Josephson array at offset charge 1/2 on the Kekulé honeycomb lattice: moment bootstrap

On the infinite Kekulé honeycomb lattice (disjoint hexagons, joined by link bonds), each site has a phase θ and an integer charge n = −i∂/∂θ. A site has 2 hexagon bonds and 1 link bond. With ν = n − 1/2 and θ_ij = θ_i − θ_j,
H = ½ Σ ν_i² − Σ_hexagon cos θ_ij − 0.1 Σ_link cos θ_ij.
Bound the ground-state energy per site, e.

Bounds and proved ranges are rounded outwards (lower ends down, upper ends up). Gaps come from the rounded bounds.

A first lower bound is an uncertainty relation. Let C + iS = Σ_hexagon exp i(θ − θ_j) + 0.1 exp i(θ − θ_link) around a site, so that C² + S² ≤ 4.41. For A = ν − i(0.4)S, A†A ≥ 0 reads ν² ≥ 0.4C − 0.16S². A site's energy is at least ½ν² − ½C ≥ 0.08C² − 0.3C − 0.3528, so e ≥ −0.63405. Using instead ν² ≥ 1/4 and C ≤ 2.1 gives −0.925.

Trial states give the upper bounds −0.3922 from a mean-field product with ⟨n⟩ = 0.50 and |⟨exp iθ⟩| = 0.81; −0.4208 from a product of clusters of 4 sites.

The bootstrap works with the moments of a large periodic lattice's ground state, which stays a ground state when averaged over the space group, complex conjugation, the global phase and (θ, ν) → (−θ, −ν). Let 1 be a neighbour of site 0 across a hexagon bond and 2 be a neighbour across a link bond, with a prime for another such neighbour, and average over the choices. Products are Weyl-ordered. Then
e = ½⟨ν²⟩ − ⟨cos(θ₀ − θ₁)⟩ − 0.05⟨cos(θ₀ − θ₂)⟩.
Minimizing this under constraints that the ground state obeys gives a lower bound. For any operators O, the matrix ⟨O†O′⟩ is positive (positivity), and ⟨[H, O]⟩ = 0 (stationarity). As no O can lower the energy, the matrix G(O, O′) = ½⟨O†[H, O′] + O′†[H, O]⟩ is positive too (stability). For example,
⟨[H, ν₀ exp i(θ₀ − θ₁)]⟩ = −1/2 − ½⟨cos(θ₁ − θ₁′)⟩ − 0.05⟨cos(θ₁ − θ₂)⟩ − ⟨ν₀ν₁ cos(θ₀ − θ₁)⟩ + ⟨ν₀² cos(θ₀ − θ₁)⟩ + ½⟨cos(2θ₀ − 2θ₁)⟩ + ½⟨cos(2θ₀ − θ₁ − θ₁′)⟩ + 0.05⟨cos(2θ₀ − θ₁ − θ₂)⟩ = 0
⟨[H, ν₀ exp i(θ₀ − θ₂)]⟩ = −0.05 − ⟨cos(θ₁ − θ₂)⟩ − ⟨ν₀ν₂ cos(θ₀ − θ₂)⟩ + ⟨ν₀² cos(θ₀ − θ₂)⟩ + 0.05⟨cos(2θ₀ − 2θ₂)⟩ + ⟨cos(2θ₀ − θ₁ − θ₂)⟩ = 0
G(ν, ν) = ⟨cos(θ₀ − θ₁)⟩ + 0.05⟨cos(θ₀ − θ₂)⟩
G(exp(iθ), exp(iθ)) = 1/2
G(ν exp(iθ), ν exp(iθ)) = 1/8 + (3/2)⟨ν²⟩ + ⟨cos(θ₀ − θ₁)⟩ + 0.05⟨cos(θ₀ − θ₂)⟩
G(exp(iθ), ν exp(iθ)) = 1/4 + ⟨ν²⟩

The first rung is positivity for the operators 1, ν₀, and ν_j and exp ±iθ_0j for the 3 neighbours j of site 0. Later rungs add stationarity and stability, which grow with the moments in use, and these groups of operators (not counting any that the first rung has):
phases (19 operators): exp iθ within three steps
far (51 operators): ν and exp iθ_ij on bonds with an end within two steps
two-step (18 operators): exp iθ_ik for two-step paths ijk that contain site 0
doubles (24 operators): exp 2iθ_ij on bonds at site 0, and exp ±i(θ_ji + θ_jk) for paths ijk that contain site 0
kicks (20 operators): exp iθ_i times 1, ν_i, ν_j or exp iθ_ij on the same bonds
currents (12 operators): ν_i exp ±iθ_ij there
integers: ⟨O†N(N − 1)O′⟩ is positive for phase factors O, as N = n₀ or n₀ + n_j is a whole number
Each dual certificate is checked in interval arithmetic. Its residual is controlled by a priori bounds from ⟨ν²⟩ ≤ 2.4, which holds because e is at most the energy of n = 0.

Each row keeps the earlier constraints. Where there was a choice, the first column shows the gap that each candidate would leave, and the best was taken. Gaps to −0.4208 are relative to the best trial state's gain over the state n = 0, which is 1/8 + 0.4208 = 0.5458.
gap if added | added | moments | largest matrix | e ≥ | gap | seconds (other candidates excluded)
– | first rung | 13 | 11 | −0.5630 | 26% | 0.01
phases 26%, far 22%, two-step 21%, doubles 16%, kicks 16%, currents 16%, integers 26%, stationarity 26%, stability 26% | kicks | 40 | 20 | −0.5056 | 16% | 0.02
phases 12%, far 11%, two-step 14%, doubles 15%, currents 16%, integers 16%, stationarity 15%, stability 15% | far | 121 | 62 | −0.4832 | 11% | 0.1
phases 11%, two-step 11%, doubles 11%, currents 11%, integers 11%, stationarity 11%, stability 11% | currents | 160 | 74 | −0.4790 | 11% | 0.1
phases 11%, two-step 10%, doubles 8.5%, integers 10%, stationarity 9.2%, stability 8.4% | stability | 234 | 74 | −0.4666 | 8.4% | 0.3
phases 8.4%, two-step 8.3%, doubles 7.4%, integers 8.4%, stationarity 8.2% | doubles | 577 | 98 | −0.4613 | 7.4% | 0.7
phases 7.4%, two-step 7.2%, integers 7.4%, stationarity 7.2% | stationarity | 577 | 98 | −0.4600 | 7.2% | 0.8
phases 7.2%, two-step 7.1%, integers 7.2% | two-step | 762 | 116 | −0.4594 | 7.1% | 2
phases 7.1%, integers 7.1% | phases | 903 | 116 | −0.4594 | 7.1% | 2
– | integers | 945 | 116 | −0.4594 | 7.1% | 3
The last rung has 121 stationarity equations. Its gap is 8.9% without far, 8.2% without currents, 8.0% without stability, 8.0% without doubles, 7.2% without stationarity, 7.2% without two-step and still 7.1% without any one of integers, kicks or phases.

Some optimal moments of the first and last rungs follow. They are uncertified, and quantities at an optimum use their unrounded values. Extremizing a moment on the last rung, with the energy held below the best trial state's, proves a range for it. A dash marks a first-rung moment that isn't in e.
moment | first rung | last rung | proved range
⟨ν²⟩ | 0.37 | 0.51 | 0.43 to 0.64
⟨cos(θ₀ − θ₁)⟩ | 0.717 | 0.688 | 0.618 to 0.716
⟨cos(θ₀ − θ₂)⟩ | 0.59 | 0.52 | 0.001 to 0.67
⟨ν₀ν₁⟩ | – | −0.17 | −0.23 to −0.08
⟨cos(2θ₀ − 2θ₁)⟩ | – | 0.23 | 0.16 to 0.27
At the last optimum, G(exp(iθ), ν exp(iθ))² ≤ G(exp(iθ), exp(iθ)) G(ν exp(iθ), ν exp(iθ)) reads 0.760² ≤ 0.500 × 1.60. In all, −0.4594 ≤ e ≤ −0.4208. Fitted to the last rung's moments, the operator A ≈ ν₀ − 0.7i Σ_hexagon sin θ_0j − 0.21i Σ_link sin θ_0j + 0.1i Σ_hexagon sin 2θ_0j + 0.028i Σ_link sin 2θ_0j has ⟨A†A⟩ = 0.024 before rounding, against 0.51 for its first term alone, so its square is a nearly tight constraint.

With kicks, far, currents, stability and doubles added, at other Josephson couplings:
factor | e ≥ | trial state's e | ⟨ν²⟩
1/4 | −0.038 | 0.031 | 0.01 to 0.36
1/2 | −0.144 | −0.096 | 0.07 to 0.48
2 | −1.232 | −1.175 | 0.60 to 0.92
4 | −2.95 | −2.81 | 0.95 to 1.30